22 electrons in a three-dimensional parabolic dot

N = 22 electrons have H = Σ½(pᵢ² + rᵢ²) + ΣV(rᵢⱼ) on ℝ³, in oscillator units, with V = 0.25/r for each of 231 pair distances r. This is Hooke's atom with ω = 16 in atomic units. E is the ground-state energy.

Bounds are rounded outwards (lower ones down, upper ones up), and the constants in the tangent bound in the safe direction. Gaps come from the printed numbers.

Filling shells gives 2 × 1.5 + 6 × 2.5 + 12 × 3.5 + 2 × 4.5 = 69 for V = 0, of which 67.5 is internal. Keeping fractions x of the internal kinetic energy and y of the trap leaves 67.5√(xy).

Tangent: convexity in r² gives 1/r ≥ 3/(2 × 2.75) − r²/(2 × 2.75³). Over 231 pairs that uses 22 × 0.25/2.75³ ≤ 0.26447 of the trap, so E ≥ 1.5 + 67.5√0.73553 + 86.625/2.75, at least 90.89.

Pairs: give them 0.05 of the kinetic energy and 0.32 of the trap, as 0.1p²/22 + 0.32r²/44 + 0.25/r each. Its levels are certified to be at least 0.1554 if even and 0.1568 if odd, and the Young diagram [2¹¹] allows the most even pairs, (231 − 99)/2 = 66. So E ≥ 1.5 + 67.5√(0.95 × 0.68) + 66 × 0.1554 + 165 × 0.1568 ≥ 91.88. Giving them everything, as Hall and Post do, yields 78.86.

Onsager: centre a countercharge 22 on the centre of mass, ρ = 0, filling a ball of radius 2.65. Its potential is at least 33(1 − ρ²/21.0675)/2.65, and its self-energy is 290.4/2.65. Spreading each electron in a ball of radius 2.65/∛22 costs at most 0.9∛22/2.65. As field energy is positive, ΣV + 0.29555 × ½Σρᵢ² ≥ 0.25 × (164.377 − 20.936) up to rounding, so E ≥ 1.5 + 67.5√0.70445 + 35.860, at least 94.01.

From above, average the C(20, 2) determinants of least quanta at internal frequency Ω. By relative quanta q, with 1/r in units of √(Ω/2π):
q | pairs | ⟨1/r⟩ | product
0 | 7747/304 | 2 | 50.967
1 | 7839/76 | 4/3 | 137.526
2 | 2373/76 | 7/6 | 36.428
3 | 1110/19 | 1 | 58.421
4 | 2595/304 | 11/12 | 7.825
5 | 315/76 | 5/6 | 3.454
6 | 7/152 | 25/32 | 0.036
The sum is 294.657, so the energy is 1.5 + 33.75(Ω + 1/Ω) + 29.388√Ω, and Ω = 0.82 gives E ≤ 96.95.

Relative to the shift 96.95 − 69, the gaps are 22% for the tangent, 18% for pairs and 11% for Onsager, so 94.01 ≤ E ≤ 96.95.

For other N:
N | free | tangent point | tangent bound | radius | Onsager | Ω | upper
11 | 28.5 | 2.45 | 34.26 | 2.4 | 34.71 | 0.88 | 35.88
21 | 64.5 | 2.7 | 84.61 | 2.6 | 87.40 | 0.82 | 90.16
23 | 73.5 | 2.75 | 97.24 | 2.65 | 100.71 | 0.82 | 103.84
44 | 172 | 3.15 | 251.37 | 3 | 266.30 | 0.76 | 273.47